Free energy of the three-level solid-on-solid model on the deltoidal trihexagonal lattice

The infinite deltoidal trihexagonal lattice has sites A to F in each cell (x,y). The bonds are A–B, A–C, A–F(0,−1), B–D(−1,0), B–E, B–E(0,−1), C–D, C–E, C–E(1,−1), D–F, E–F, E–F(−1,0) and their translates, where a bare letter means cell 0. Each site has a height h = 0 to 2, with steps gᵢⱼ = |hᵢ − hⱼ|, and eᵢ is 1 at either wall (h = 0 or 2) and 0 between them. The Boltzmann weight has a factor (2/3)^gᵢⱼ for each bond and (3/2)^eᵢ for each site. Z sums these weights on a box of N sites with free boundaries. Bound p = lim (ln Z)/N, which is −βf per site.

Bounds are rounded outwards (lower ones down, upper ones up). Gaps and percentages come from the printed numbers.

Give the states 0, 1, 2 independent probabilities (14/27, 8/27, 5/27) on A and D; (17/30, 3/10, 2/15) on B, C and F; (17/27, 8/27, 2/27) on E. By Gibbs–Bogoliubov, p is at least any state's entropy plus its mean log weight, here 0.95435 + (194/135) ln(2/3) + 0.70185 ln(3/2), so p ≥ 0.6562.

Order the sites by y, then x, then letter, and write the weight as a product of one factor W per site, which depends on that site and on a few earlier ones, its shield. Summing over the last site turns its W into a number R(shield), and so on backwards, so each site multiplies Z by between min R and max R. Moving a positive factor from some sites in one W to their translates in another leaves p unchanged, and can make R more even. Each site is numbered 0, and its shield 1, 2, … is the first k of its list, but always includes those before the semicolon, with which it interacts.
A: F(0,−1); E(1,−1), D(−1,0), E(0,−1), F(−1,0), F(1,−1)
B: A, D(−1,0), E(0,−1); F(−1,0), E(1,−1), E(−1,0)
C: A, E(1,−1); F(−1,0), B, F(1,−1), E(2,−1)
D: C; E(1,−1), F(−1,0), B, F(1,−1), E(2,−1)
E: C, B, F(−1,0); D, E(−1,0), E(2,−1)
F: E, D; E(2,−1), E(1,−1), F(1,−1), E(3,−1)
Shield states are listed up to reflecting the heights.

With nothing moved, only the sites that interact with site 0 matter.
A: W = (2/3)^(−e₀ + g₀₁), so R(0) = 3/2 + 2×2/3 = 17/6, R(1) = 3.
B: W = (2/3)^(−e₀ + g₀₁ + g₀₂ + g₀₃), so R(000) = 3/2 + 8/27 + 32/243 = 937/486, R(001) = R(010) = R(100) = 1 + 4/9 + 16/81 = 133/81, R(002) = R(020) = R(022) = 2/3 + 2×8/27 = 34/27, R(011) = R(101) = R(110) = 2×2/3 + 8/27 = 44/27, R(012) = R(021) = R(102) = 3×4/9 = 4/3, R(111) = 2×4/9 + 1 = 17/9.
C: W = (2/3)^(−e₀ + g₀₁ + g₀₂), so R(00) = 3/2 + 4/9 + 8/27 = 121/54, R(01) = R(10) = 1 + 2/3 + 4/9 = 19/9, R(02) = 2×2/3 + 4/9 = 16/9, R(11) = 2×2/3 + 1 = 7/3.
D: W = (2/3)^(−e₀ + g₀₁), so R(0) = 3/2 + 2×2/3 = 17/6, R(1) = 3.
E: W = (2/3)^(−e₀ + g₀₁ + g₀₂ + g₀₃), so R(000) = 3/2 + 8/27 + 32/243 = 937/486, R(001) = R(010) = R(100) = 1 + 4/9 + 16/81 = 133/81, R(002) = R(020) = R(022) = 2/3 + 2×8/27 = 34/27, R(011) = R(101) = R(110) = 2×2/3 + 8/27 = 44/27, R(012) = R(021) = R(102) = 3×4/9 = 4/3, R(111) = 2×4/9 + 1 = 17/9.
F: W = (2/3)^(−e₀ + g₀₁ + g₀₂), so R(00) = 3/2 + 4/9 + 8/27 = 121/54, R(01) = R(10) = 1 + 2/3 + 4/9 = 19/9, R(02) = 2×2/3 + 4/9 = 16/9, R(11) = 2×2/3 + 1 = 7/3.
Hence 17/6 × 34/27 × 16/9 × 17/6 × 34/27 × 16/9 ≤ e^(6p) ≤ 3 × 937/486 × 7/3 × 3 × 937/486 × 7/3, and 0.615 ≤ p ≤ 0.868.

At k = 1, move factors from 1 of A to 0 of F; 2 of C to 0 of E; 1 of D to 0 of C and 1 of F to 0 of E.
A: W = (2/3)^(−e₀ + g₀₁) · (11/10)^e₁, so R(0) = 33/20 + 2×11/15 = 187/60, R(1) = 3.
B: W = (2/3)^(−e₀ + g₀₁ + g₀₂ + g₀₃), so R(000) = 3/2 + 8/27 + 32/243 = 937/486, R(001) = R(010) = R(100) = 1 + 4/9 + 16/81 = 133/81, R(002) = R(020) = R(022) = 2/3 + 2×8/27 = 34/27, R(011) = R(101) = R(110) = 2×2/3 + 8/27 = 44/27, R(012) = R(021) = R(102) = 3×4/9 = 4/3, R(111) = 2×4/9 + 1 = 17/9.
C: W = (2/3)^(−e₀ + g₀₁ + g₀₂) · (12/11)^e₂ · (10/11)^e₀, so R(00) = 1.4876 + 0.4848 + 0.2938 ≈ 2.266, R(01) = 0.909 + 0.667 + 0.404 = 1.980, R(02) = 2×0.661 + 0.485 = 1.807, R(10) = 0.992 + 0.727 + 0.441 = 2.160, R(11) = 2×0.606 + 1 = 2.212.
D: W = (2/3)^(−e₀ + g₀₁) · (11/10)^e₁, so R(0) = 33/20 + 2×11/15 = 187/60, R(1) = 3.
E: W = (2/3)^(−e₀ + g₀₁ + g₀₂ + g₀₃) · (11/12)^(2e₀), so R(000) = 1.260 + 0.296 + 0.111 = 1.667, R(001) = R(010) = R(100) = 0.8403 + 0.4444 + 0.1660 ≈ 1.451, R(002) = R(020) = R(022) = 0.560 + 0.296 + 0.249 = 1.105, R(011) = R(101) = R(110) = 0.560 + 0.667 + 0.249 = 1.476, R(012) = R(021) = R(102) = 2×0.3735 + 0.4444 ≈ 1.191, R(111) = 2×0.3735 + 1 = 1.747.
F: W = (2/3)^(−e₀ + g₀₁ + g₀₂) · (10/11)^e₀ · (12/11)^e₁, so R(00) = 1.4876 + 0.4848 + 0.2938 ≈ 2.266, R(01) = 0.992 + 0.727 + 0.441 = 2.160, R(02) = 2×0.661 + 0.485 = 1.807, R(10) = 0.909 + 0.667 + 0.404 = 1.980, R(11) = 2×0.606 + 1 = 2.212.
Hence, rounding outwards, 3 × 34/27 × 1.807 × 3 × 1.105 × 1.807 ≤ e^(6p) ≤ 187/60 × 937/486 × 2.267 × 187/60 × 1.747 × 2.267, and 0.618 ≤ p ≤ 0.855.

Next, arbitrary moved factors are optimized for each side separately, the lower one by a local search. The upper bound is then the Markov entropy decomposition, which replaces the entropy per site by that of a site given its shield. Gaps are relative to Δ = p − 0.6481, the gain over uniformly random states, which is 0.0912 at the midpoint of the best bounds.
k | shield states | p ≥ | p ≤ | gap/Δ | time
1 | 42 | 0.681 | 0.842 | 177% | 0.2 s
2 | 48 | 0.691 | 0.808 | 128% | 0.2 s
3 | 84 | 0.695 | 0.789 | 103% | 0.2 s
4 | 246 | 0.724 | 0.756 | 35% | 0.7 s
5 | 732 | 0.733 | 0.745 | 13% | 3 s
6 | 2,190 | 0.7364 | 0.7422 | 6.4% | 20 s

The Bethe approximation, 0.7321, lies 4.7% of Δ below the best lower bound. At k = 4, the upper bound is 0.868 with nothing moved, 0.842 with one-site factors, 0.757 with pairs and 0.756 with triples, as with all factors.

The local distribution that attains the k = 6 upper bound has, uncertified, ⟨gᵢⱼ⟩ = 0.634 and ⟨eᵢ⟩ = 0.700, against 0.719 and 0.702 in the product state. With the weight (3/2)^(eᵢ) changed to w^(eᵢ), the bounds on p are these.
w | product state ≥ | k = 4 ≥ | k = 4 ≤
8/7 | 0.503 | 0.557 | 0.577
5/4 | 0.549 | 0.608 | 0.633
4/3 | 0.584 | 0.648 | 0.675
3/2 | 0.656 | 0.724 | 0.756
5/3 | 0.734 | 0.796 | 0.833
2 | 0.882 | 0.932 | 0.974
3 | 1.238 | 1.273 | 1.317